18 free fermions in a floor plan of five rectangles

· A B
C D ·
E · ·

The lettered columns are 3, 1 and 3 wide, and the rows, from the top, 2, 3 and 1 high. Spinless fermions fill the lowest 18 levels λₙ of the continuum −∇² in their union, which has hard walls. Bound each level and the total energy. Which particle numbers close a shell?

Bounds, including those on the gaps between levels, are rounded outwards (lower ones down, upper ones up). Gaps and percentages come from the printed bounds.

With area 23, the Li–Yau bound on the sum is 2π×18²/23 ≥ 88.51. Cutting the region into rectangles, and freeing each side that isn't entirely wall, lowers every level. A rectangle's levels are π² times the sum of (half-waves/length)² along x and y:

piece | size | hard on | levels/π²
A | 1×2 | left, top | (1/2)² + (1/4)² = 5/16; (1/2)² + (3/4)² = 13/16; too high: (1/2)² + (5/4)² = 29/16
B | 3×2 | right, bottom, top | (1/6)² + (1/2)² = 5/18; (1/2)² + (1/2)² = 1/2; (5/6)² + (1/2)² = 17/18; (1/6)² + 1 = 37/36; too high: (1/2)² + 1 = 5/4
CE | 3×4 | left, bottom, top | (1/6)² + (1/4)² = 13/144; (1/6)² + (1/2)² = 5/18; (1/2)² + (1/4)² = 5/16; (1/2)² + (1/2)² = 1/2; (1/6)² + (3/4)² = 85/144; (5/6)² + (1/4)² = 109/144; (1/2)² + (3/4)² = 13/16; (5/6)² + (1/2)² = 17/18; (1/6)² + 1 = 37/36; too high: (1/2)² + 1 = 5/4
D | 1×3 | right, bottom | (1/2)² + (1/6)² = 5/18; (1/2)² + (1/2)² = 1/2; (1/2)² + (5/6)² = 17/18; too high: (1/2)² + (7/6)² = 29/18

Hard partitions raise every level:

piece | size | levels/π²
AB | 4×2 | (1/4)² + (1/2)² = 5/16; (1/2)² + (1/2)² = 1/2; (3/4)² + (1/2)² = 13/16; (1/4)² + 1 = 17/16; (1/2)² + 1 = 5/4; 1 + (1/2)² = 5/4; too high: (3/4)² + 1 = 25/16
CE | 3×4 | (1/3)² + (1/4)² = 25/144; (1/3)² + (1/2)² = 13/36; (2/3)² + (1/4)² = 73/144; (1/3)² + (3/4)² = 97/144; (2/3)² + (1/2)² = 25/36; (2/3)² + (3/4)² = 145/144; 1 + (1/4)² = 17/16; (1/3)² + 1 = 10/9; 1 + (1/2)² = 5/4; (2/3)² + 1 = 13/9; too high: 1 + (3/4)² = 25/16
D | 1×3 | 1 + (1/3)² = 10/9; 1 + (2/3)² = 13/9; too high: 1 + 1 = 2

Crouzeix–Raviart levels μₙ on triangles of diameter at most h give 1/λₙ ≤ 1/μₙ + (0.1893h)² (Liu). This proves λ₂₀ ≥ 14.7, which lets the Lehmann–Goerisch method turn 19 piecewise polynomial Ritz functions into lower bounds. Level by level, there are four lower bounds and two upper ones:

n | ≥ cut | ≥ enclosing 7×6 box | ≥ Liu | ≥ Lehmann | ≤ Ritz | ≤ partitioned
1 | 0.89 | 0.47 | 1.34 | 1.34658 | 1.34659 | 1.72
2 | 2.74 | 1.07 | 3.00 | 3.02144 | 3.02146 | 3.09
3 | 2.74 | 1.29 | 3.07 | 3.08468 | 3.08469 | 3.57
4 | 2.74 | 1.90 | 3.55 | 3.57854 | 3.57855 | 4.94
5 | 3.08 | 2.08 | 4.75 | 4.78742 | 4.78744 | 5.01
6 | 3.08 | 2.66 | 5.34 | 5.39026 | 5.39029 | 6.65
7 | 4.93 | 2.90 | 6.22 | 6.26477 | 6.26478 | 6.86
8 | 4.93 | 3.27 | 6.74 | 6.79158 | 6.79160 | 8.02
9 | 4.93 | 3.49 | 7.47 | 7.55259 | 7.55264 | 9.94
10 | 5.82 | 4.28 | 7.99 | 8.05418 | 8.05420 | 10.49
11 | 7.47 | 4.31 | 9.80 | 9.91934 | 9.91942 | 10.49
12 | 8.01 | 4.58 | 9.85 | 9.98813 | 9.98823 | 10.97
13 | 8.01 | 5.19 | 10.48 | 10.59581 | 10.59588 | 10.97
14 | 9.32 | 5.30 | 10.59 | 10.71345 | 10.71349 | 12.34
15 | 9.32 | 5.69 | 11.04 | 11.17530 | 11.17541 | 12.34
16 | 9.32 | 6.13 | 11.98 | 12.13617 | 12.13637 | 12.34
17 | 10.14 | 6.19 | 12.18 | 12.32715 | 12.32728 | 14.26
18 | 10.14 | 7.05 | 12.72 | 12.88373 | 12.88408 | 14.26

Below, bracketing sums the cut and partitioned columns, and the finer Liu row and the last row sum theirs. The other rows are separate runs. Rows with a polynomial degree use Lehmann–Goerisch and Ritz, on meshes that are plain or graded towards the re-entrant corners. Liu's totals are compared with the last upper bound.

method | size | total ≥ | total ≤ | gap/upper | time
bracketing | 4 and 3 pieces | 107 | 159 | 33% | –
Liu, h = 0.56 | 556 edges | 121.2 | – | 13% | 80 ms
Liu, h = 0.14 | 9280 edges | 138.1 | – | 1.1% | 2.3 s
degree 2 | 165 functions | no bound, as Ritz value 19 is 15.53 | 145.5 | – | 20 ms
degree 3 | 394 functions | 137.7 | 140.1 | 1.7% | 50 ms
degree 3, graded | 736 functions | 138.89 | 139.81 | 0.66% | 0.1 s
degree 5, graded | 3086 functions | 139.6111 | 139.6124 | 0.00093% | 0.3 s

With λ₁₉ ≥ 14.15673, the lower bounds' mean spacing is 0.712. The widest proved gaps follow ten particles (at least 1.86, or 2.6 spacings), one particle (at least 1.67, or 2.3 spacings) and 18 particles (at least 1.27, or 1.8 spacings). Even the narrowest, after two particles, is at least 0.063, so all 18 levels are simple.